Temple's bound for BeLi₂H₆¹⁵⁺ as a piece of the square lattice

Nuclei 1–9, of charges 1, 1, 3, 1, 4, 1, 3, 1, 1, are fixed in the xy plane at (0,0), (1,0), (1,1), (2,0), (2,1), (2,2), (3,1), (3,2) and (4,2), in units of 0.5. An electron in ℝ³, at distances r₁, …, r₉ from them, has H = −½Δ − 1/r₁ − 1/r₂ − 3/r₃ − 1/r₄ − 4/r₅ − 1/r₆ − 3/r₇ − 1/r₈ − 1/r₉ in atomic units. We enclose its ground energy E from a trial function's mean ⟨H⟩ and variance σ².

Bounds are rounded outwards (lower ones down, upper ones up), and gaps come from the printed numbers. Each basis's ⟨H⟩ and Eckart's numerator are rounded up, and ρ and Eckart's denominator down.

The point group C₂h makes the sites within {1,9}, {2,8}, {3,7} and {4,6} equivalent. The distances, which the sums use unrounded, are
site | to 1,9 | to 2,8 | to 3,7 | to 4,6 | to 5 | others' charge/distance, summed | ⟨H⟩ in its 1s orbital
1 | 2.24 | 0.5, 1.80 | 0.707, 1.58 | 1, 1.41 | 1.12 | 14.4 | −10.6
2 | 0.5, 1.80 | 1.41 | 0.5, 1.12 | 0.5, 1.12 | 0.707 | 20.5 | −12.2
3 | 0.707, 1.58 | 0.5, 1.12 | 1 | 0.707 (×2) | 0.5 | 18.8 | −21.8
4 | 1, 1.41 | 0.5, 1.12 | 0.707 (×2) | 1 | 0.5 | 22.1 | −12.7
5 | 1.12 (×2) | 0.707 (×2) | 0.5 (×2) | 0.5 (×2) | – | 20.6 | −27.7

The ground state has no node, so the group leaves it unchanged, and all trial functions below are invariant too. If ρ is at most the next level of that symmetry, then ⟨(H−E)(H−ρ)⟩ ≥ 0, so E ≥ ⟨H⟩ − σ²/(ρ − ⟨H⟩) once ⟨H⟩ < ρ. Birman–Schwinger with N Sturmian shells on each of the 9 sites and a bounded tail certifies these floors under the first three such levels:
N | lowest | second | third | time
2 | −34.2 | −26.7 | −20.8 | 30 ms
4 | −29.3 | −18.4 | −14.5 | 30 ms
6 | −28.7 | −17.1 | −13.7 | 80 ms
8 | −28.6 | −16.9 | −13.6 | 0.3 s
11 | −28.50 | −16.71 | −13.47 | 2.5 s
So take ρ = −16.8.

As a first trial function u, add up
3e^(−20rᵢ²) for i = 3,7;
−e^(−2.5rᵢ²) + e^(−20rᵢ²) for i = 4,6;
6e^(−2.5r₅²) + 10e^(−20r₅²).
With T = −½Δ and V = T − H, normalized u has ⟨T⟩ = 8.0, ⟨V⟩ = 35.6, ‖Tu‖² = 217.1, 2⟨Tu,Vu⟩ = 862.4 and ⟨V²⟩ = 1509.5. So ⟨H⟩ is in [−27.7, −27.6] and σ² = ‖Hu‖² − ⟨H⟩² ≈ 217.1 − 862.4 + 1509.5 − 764.9, from unrounded integrals, is at most 99.3, which gives E ≥ −27.7 − 99.3/10.8 ≥ −36.9.

Now give each site Gaussians with exponents 0.5×2.5ʲ, j = 0–31 for s, 1–10 for p, 1–6 for d and 2–4 for f, and keep their combinations of that symmetry; the interval integrals take 34 s. Temple uses the Ritz vector, and Lehmann's bound is Temple's maximized over the basis, which grows in j or in angular momentum, whichever gives the smaller σ². The split is the percentage of σ² within 0.025 of a site, from 0.025 to 0.25, and beyond 0.25 (uncertified).
basis | size | ⟨H⟩ | σ² ≤ | split | Temple | Lehmann | its gap/(−E)
s, j≤3 | 20 | −27.77 | 93.5 | 38/54/8 | −36.3 | −32.7 | 17%
s, j≤6 | 35 | −28.39 | 54.4 | 83/15/2 | −33.1 | −30.9 | 8.8%
s, j≤10 | 55 | −28.416 | 12.3 | 82/11/7 | −29.48 | −29.15 | 2.6%
s, j≤15 | 80 | −28.416 | 3.20 | 33/39/28 | −28.70 | −28.66 | 0.86%
sp, j≤15 | 160 | −28.452 | 1.44 | 74/15/11 | −28.58 | −28.56 | 0.38%
sp, j≤20 | 185 | −28.4527 | 0.485 | 24/45/31 | −28.495 | −28.489 | 0.13%
spd, j≤20 | 275 | −28.45667 | 0.112 | 94/3/3 | −28.4663 | −28.4659 | 0.032%
spd, j≤25 | 300 | −28.45667 | 0.0178 | 65/20/15 | −28.4582 | −28.4581 | 0.0050%
spd, j≤31 | 330 | −28.456678 | 0.00771 | 18/46/36 | −28.45734 | −28.45718 | 0.0018%
spdf, j≤31 | 378 | −28.456697 | 0.00379 | 31/37/32 | −28.45703 | −28.45693 | 0.00082%
In the last row Temple's bound is 0.00379/11.7 ≈ 0.00032 under ⟨H⟩, and beats the Sturmian floor −28.50.

Raising the top exponent from 4.5×10⁷ to 4.4×10⁹ divides σ² by 6.3 and lifts Temple's bound by 0.0081, while the unrounded ⟨H⟩ moves by less than 10⁻⁹. A missing cusp costs variance in proportion to (charge × ψ)² at the site. The best ψ has |ψ| = 0.042 at {1,9}, |ψ| = 0.32 at {2,8}, |ψ| = 1.4 at {3,7}, |ψ| = 0.63 at {4,6} and |ψ| = 4.7 at {5}, which, counting every site, predicts shares of <1%, <1%, 9%, <1% and 91%; within 0.025 of the sites, the row spd, j≤20 has <1%, <1%, 9%, <1% and 90%. In the row s, j≤6, Lehmann's vector cuts Temple's error, measured from −28.456697, 1.9-fold although only 68% of it is the wanted state; 28% is the last row's second Ritz state, at −16.6.

Leaving out some of the 378 functions moves the two unrounded bounds as follows:
left out | ⟨H⟩ rises by | Lehmann falls by
j>10 | 7.8×10⁻⁵ | 0.55
exponents up to 1.25 | 3.6×10⁻⁵ | 6.0×10⁻⁵
p | 0.0027 | 0.027
d | 0.0027 | 0.017
f | 1.9×10⁻⁵ | 0.00024
those on {1,9} | 1.1×10⁻⁵ | 0.00015
those on {2,8} | 0.00052 | 0.0058
those on {3,7} | 0.071 | 0.13
those on {4,6} | 0.0022 | 0.033
those on {5} | 0.51 | 0.30

With ρ = −26.7 from N = 2, Temple's last gap would be 0.0022 in place of 0.00032. Ignoring symmetry, ρ couldn't exceed the first excited level, about −21.26 (uncertified), which would widen the gap at least 1.6-fold. Lehmann's method with two levels under ρ = −13.5 gives E ≥ −28.45688. Its floor for the second level of this symmetry, with the second Ritz value, puts that level in [−16.64902, −16.64858], which is [11.80767, 11.80830] above E. By Eckart's inequality, at most (⟨H⟩ − E)/(ρ − E) ≤ 0.00019/11.6 ≤ 1.7×10⁻⁵ of the last Ritz vector's squared norm lies outside the true state. Altogether −28.45688 ≤ E ≤ −28.456697.